Ising model on the edge-centred cubic lattice, with J₁, W and h

The infinite edge-centred cubic lattice consists of the integer points (x, y, z) with no odd coordinate (type A) or one (type B), with metric R² = x² + y² + z². Each site has a spin σ = ±1, and H = Σ J σᵢσⱼ + Σ W σᵢσⱼσₖ − Σ h σᵢ, counting each pair once, with couplings labelled by symmetry class. W acts on every image of the straight row (0,0,0), (1,0,0), (2,0,0) (3/4 per site).

class | R² | example | pairs per site
1 | 1 | (0,0,0) to (1,0,0), A–B | 3/2

Bound the ground-state energy per site, E₀, for (J₁, W, h) = (3, 1, 1), (−10, 3, 1) and (−4, 1, 1).

With spatial averages M = ⟨σ⟩, C = ⟨σᵢσⱼ⟩ and T = ⟨σᵢσⱼσₖ⟩, the energy per site is E = (3/2)J₁C₁ + (3/4)WT − (1/4)hM_A − (3/4)hM_B. An inequality that holds in every state of a small cluster can be averaged over all the cluster's symmetry images. That makes it a linear constraint on these moments in any configuration, periodic or not. Below, a, b, c, … are the values on a cluster's sites, in order, and brackets give the classes of their pairs. Each step adds a constraint that the last optimum violates, and minimizes E again. The steps were picked from a wider search, with the final certificate known.

For (3, 1, 1), E = −(1/4)M_A − (3/4)M_B + (9/2)C₁ + (3/4)T. Term by term, E ≥ −25/4 at the moments (M_A, M_B, C₁, T) = (1, 1, −1, −1).
On the pair a (0,0,0), b (1,0,0) [types AB; in class 1], L₁ = ⟨(1−a)(1−b)⟩ = 1 − M_A − M_B + C₁ ≥ 0. It was −2 at the last optimum; now linear programming gives E ≥ −23/4 at (−1, 1, −1, −1).
On the straight row a (0,0,0), b (1,0,0), c (2,0,0) [types ABA], add these lines, whose means follow the arrows:
  a + c → 2M_A
  ab + bc → 2C₁
  2abc → 2T
Over 2³ states the least sum is −2, so L₂ = 1 + M_A + C₁ + T ≥ 0. It was −2; now E ≥ −19/4 at (1, −1, −1, −1).
The certificate is E + 19/4 = (3/4)L₁ + (1/2)L₂ + (13/4)(1 + C₁) + (1/4)(1 + T), in which no term is negative. From above, a search of periodic cells suggests σ = +1 on type A and σ = −1 on type B. Per cell 6 of 6 pairs are antiparallel, which matches the optimum, so E₀ = −19/4.
Relative to the ordering energy (a uniformly random configuration’s energy minus this one’s), 19/4, the gap went 32%, 21%, 0, and dropping one constraint reopens it to 32% (L₁) or 21% (L₂). For general couplings the multipliers are 3h/4 on L₁, h/2 on L₂, (6J₁ − 5h)/4 on (1 + C₁) and (3W − 2h)/4 on (1 + T). Varying h alone, the proof holds for 0 ≤ h ≤ 3/2. Above 3/2 the structure is beaten by σ = −1 on type A and σ = +1 on type B, with moments (−1, 1, −1, 1).

For (−10, 3, 1), E = −(1/4)M_A − (3/4)M_B − 15C₁ + (9/4)T. With L₁ and L₂, E ≥ −73/4 at (1, 1, 1, −1).
On the sites of L₂, add:
  −(a + c) → −2M_A
  −(ab + bc) → −2C₁
  2abc → 2T
Over 2³ states the least sum is −2, so L₃ = 1 − M_A − C₁ + T ≥ 0. It was −2; now E ≥ −71/4 at (−1, 1, 1, −1).
On the sites of L₁, L₄ = ⟨(1+a)(1−b)⟩ = 1 + M_A − M_B − C₁ ≥ 0. It was −2; now E ≥ −65/4 at (−1, −1, 1, −1).
The certificate is E + 65/4 = L₃ + (3/4)L₄ + (53/4)(1 − C₁) + (5/4)(1 + T). Take σ = −1 everywhere. Per cell 0 of 6 pairs are antiparallel, which matches the optimum, so E₀ = −65/4.
Relative to the ordering energy, 65/4, the gap went 12%, 9.2%, 0, and dropping one constraint reopens it to 12% (L₃) or 9.2% (L₄). As M_A = −1 − L₃ + (1 − C₁) + (1 + T), and M_A ≥ −1 always, any configuration within ε of E₀ has −1 ≤ M_A ≤ −1 + (4/5)ε.

For (−4, 1, 1), E = −(1/4)M_A − (3/4)M_B − 6C₁ + (3/4)T. With L₁ to L₄, E ≥ −25/4 at (1, 1, 1, 1).
The certificate is E + 25/4 = (3/4)L₃ + (1/2)L₄ + (1/4)(1 − M_B) + (19/4)(1 − C₁). Take σ = +1 everywhere. Per cell 0 of 6 pairs are antiparallel, which matches the optimum, so E₀ = −25/4.
Relative to the ordering energy, 25/4, dropping one constraint reopens the gap to 24% (L₃) or 16% (L₄). For general couplings the multipliers are 3W/4 on L₃, (3W − h)/4 on L₄, (4h − 3W)/4 on (1 − M_B) and (h − 6J₁ − 6W)/4 on (1 − C₁). Varying h alone, the proof holds for 3/4 ≤ h ≤ 3. Below 3/4 the structure is beaten by σ = −1 everywhere, with moments (−1, −1, 1, −1).

The searches whose results were kept took 0.3 s.